Ground-state bootstrap of an anharmonic well in a magnetic field

A spinless particle of unit mass and charge moves in ℝ², with ħ = 1, in a uniform field B = 2 across the plane. H = ½(p − A)² + V, with A = ½B(−y, x) and
  V = 2(x² + y²) + (x² + y²)² − 2x²y².
Bound the ground energy E₀ on both sides.

Bounds, including those on V and trial energies, are rounded outwards (lower ones down, upper ones up). Widths and growth factors come from the printed numbers, and keep two significant digits.

Expanded,
  H = 0.5p_x² + 0.5p_y² − xp_y + yp_x + x⁴ + y⁴ + 2.5x² + 2.5y².
Means are averaged over the symmetries (x, y) → (−x, −y); y → −y with complex conjugation; (x, y) → (y, −x). The equations of motion are
  i[H, x] = p_x + y
  i[H, y] = p_y − x
  i[H, p_x] = p_y − 4x³ − 5x
  i[H, p_y] = −p_x − 4y³ − 5y
and stationarity gives
  O = xp_x: ⟨p_x²⟩ + ⟨xp_y⟩ + ⟨yp_x⟩ − 4⟨x⁴⟩ − 5⟨x²⟩ = 0
  O = yp_y: ⟨p_y²⟩ − ⟨xp_y⟩ − ⟨yp_x⟩ − 4⟨y⁴⟩ − 5⟨y²⟩ = 0
No operator lowers the ground energy, so ⟨O†[H, O]⟩ ≥ 0:
  O = x − iy: −⟨xp_y⟩ + ⟨yp_x⟩ + ⟨x²⟩ + ⟨y²⟩ + 1 ≥ 0
  O = p_x + ip_y: −⟨p_x²⟩ − ⟨p_y²⟩ + 4⟨x³p_y⟩ − 4⟨y³p_x⟩ + 5⟨xp_y⟩ − 5⟨yp_x⟩ + 6⟨x²⟩ + 6⟨y²⟩ + 5 ≥ 0
  O = p_x − ip_y: ⟨p_x²⟩ + ⟨p_y²⟩ − 4⟨x³p_y⟩ + 4⟨y³p_x⟩ − 5⟨xp_y⟩ + 5⟨yp_x⟩ + 6⟨x²⟩ + 6⟨y²⟩ + 5 ≥ 0
  O = p_x − ix: −⟨p_x²⟩ + ⟨xp_y⟩ − ⟨yp_x⟩ − 4⟨x⁴⟩ + ⟨x²⟩ + 3 ≥ 0
  O = p_y − iy: −⟨p_y²⟩ + ⟨xp_y⟩ − ⟨yp_x⟩ − 4⟨y⁴⟩ + ⟨y²⟩ + 3 ≥ 0

The lowest Landau level and V ≥ −0.001, which a sum of squares proves, give E₀ ≥ 0.999. With mixed moments, H equals 2.3 + Σ v†Gv, where the positive pivots of G's Gaussian elimination show that it is a sum of squares:
  v = (y², x², 1), G = [1, 0, −0.2; 0, 1, −0.2; −0.2, −0.2, 0.1], pivots ≈ 1.0, 1.0, 0.020
    v†Gv = x⁴ + y⁴ − 0.4x² − 0.4y² + 0.1
  v = (p_y, ip_x, iy, x), G = [0.5, −0.21, −1.2, −0.5; −0.21, 0.5, 0.5, 1.2; −1.2, 0.5, 2.9, 1.2; −0.5, 1.2, 1.2, 2.9], pivots ≈ 0.50, 0.41, 0.020, 0.015
    v†Gv = 0.5p_x² + 0.5p_y² − xp_y + yp_x + 2.9x² + 2.9y² − 2.4
So E₀ ≥ 2.3.

By themselves, squares O†O with O above weight 2 add nothing, since their leading terms can't cancel. They count in the rows that impose both ⟨O†O⟩ ≥ 0 and ⟨O†[H, O]⟩ ≥ 0. The weights are 1 for x and y and 2 for each momentum. The table has the least and greatest ⟨H⟩ that the constraints allow, for all O up to a weight, from exactly checked semidefinite duals. The width between them is relative to E₀ − min V ≈ 2.48.

constraints | free moments | lower | upper | width | seconds
squares only | 5 | 2.32 | none | — | 0.02
both, weight 2 | 5 | 2.32 | 2.71 | 0.16 | 0.03
both, weight 3 | 10 | 2.47662 | 2.4840 | 0.0030 | 0.05
both, weight 4 | 16 | 2.47699595 | 2.477028 | 1.3×10⁻⁵ | 0.1
both, weight 5 | 25 | 2.47699688 | 2.47699691 | 1.2×10⁻⁸ | 0.4

A trial state with 46 oscillator states a mode gives E₀ ≤ 2.47699689. With constraints left out at weight 3, each bound's distance from the opposite end of the best interval, [2.47699688, 2.47699689], grows by the factor in brackets:

restriction | lower | upper
momenta appear in no product | 2.4741 (×7.7) | 2.71 (×33)
no O above weight 2 mixes variables | 2.47630 (×1.8) | 2.4846 (×1.1)
⟨O†[H, O]⟩ ≥ 0 only to weight 2, stationarity kept | 2.32 (×420) | 2.71 (×33)
⟨O†O⟩ only to weight 2 | 2.32 (×420) | 2.71 (×33)

With ⟨H⟩ at most the trial state's energy, the constraints bound other means, beside uncertified values.

mean of | certified at weight 3 | an optimum with squares only
L = xp_y − yp_x | [0.00022, 0.00078] | 0 within 10⁻⁴
x² + y² | [0.37434, 0.37491] | 0.41
(x² + y²)² | [0.2713, 0.2734] | 0.17

The trial states (x + iy)ᵐ exp(−(x² + y²)/4v) have energies
  m = 0: 0.25/v + 5v + 6v² ≤ 2.483 at v = 0.19
  m = 1: 0.5/v − 1 + 10v + 18v² ≤ 4.161 at v = 0.18
At B = 0, weight 3 and a trial state put the ground energy in [2.28332, 2.28381], so the diamagnetic shift is in [0.193186, 0.193677]. In other fields, at weight 3:

B | E₀ | ⟨xp_y − yp_x⟩
1 | [2.3328, 2.3416] | [−0.0013, 0.0028]
3 | [2.7021, 2.7078] | [−0.0004, 0.0036]
4 | [2.9933, 2.9977] | [−0.0002, 0.0038]